The critical coupling of a sech-type well

A particle in three dimensions has H = p² − λv, with ħ = 1, v = (1 − t²)² and t = tanh r. Enclose the coupling λ₁ above which it has a negative level.

Bounds are rounded outwards (lower ones down, upper ones up), and β is rounded up. Gaps and percentages come from the rounded numbers as printed.

The lowest state is an s wave. Let f = rψ, which vanishes at r = 0 and is bounded at zero energy. Let G invert f ↦ −f″; here −(tⁿ)″ = n(1 − t²)((n + 1)tⁿ − (n − 1)tⁿ⁻²). Then 1/λ₁ is the top eigenvalue of the positive Birman–Schwinger operator K = Gv. The trace of K is ∫rv dr = (2/3) ln 2 − 1/6, so λ₁ ≥ 1/((2/3) ln 2 − 1/6) > 3.38487.

For f > 0 and g = Kf, −g″ = vf, so Barta's inequality and the Rayleigh quotient of g give inf f/g ≤ λ₁ ≤ ∫vfg/∫vg². Integrals use dr = dt/(1 − t²).

With f = t, vf = t − 2t³ + t⁵ and g = (1/12)h, where h = 3t − t³.
  (3 − t²)(f/g − 4) = 4t² ≥ 0
  ∫vfh = 1 − 4/5 + 1/7 = 12/35
  ∫vh² = 3 − 3 + 1 − 1/9 = 8/9
So λ₁ ≥ 4 and λ₁ ≤ 12·(12/35)/(8/9) = 162/35 < 4.62858.

With f = 3t − t³, vf = 3t − 7t³ + 5t⁵ − t⁷ and g = (1/90)h, where h = 60t − 25t³ + 3t⁵.
  (60 − 25t² + 3t⁴)(f/g − 9/2) = 45t²/2 − 27t⁴/2 = t²(45/2 − 27t²/2) ≥ 0
  ∫vfh = 60 − 63 + 169/7 − 37/9 + 3/11 = 11992/693
  ∫vh² = 1200 − 1320 + 3985/7 − 1135/9 + 159/11 − 9/13 = 3035464/9009
So λ₁ ≥ 9/2 = 4.5 and λ₁ ≤ 90·(11992/693)/(3035464/9009) < 4.62224.

By the trace, K's other eigenvalues are at most (2/3) ln 2 − 1/6 − 379433/1753830 ≤ 0.08 = β. This f has ∫vf² = 3 − 3 + 1 − 1/9 = 8/9, and Temple's inequality for K gives λ₁ ≥ (∫vfg − β∫vf²)/(∫vg² − β∫vfg) = (5996/31185 − 0.08·(8/9))/(758866/18243225 − 0.08·(5996/31185)) > 4.62174.

So 4.62174 ≤ λ₁ ≤ 4.62224, a gap of 0.011% of λ₁ itself. Numerically (uncertified) λ₁ ≈ 4.622082. On the same scale the lower bounds 3.38487, 4.00000, 4.50000 and 4.62174 miss it by 27%, 13%, 2.6% and 0.0074%, and the upper bounds 4.62858 and 4.62224 by 0.14% and 0.0034%.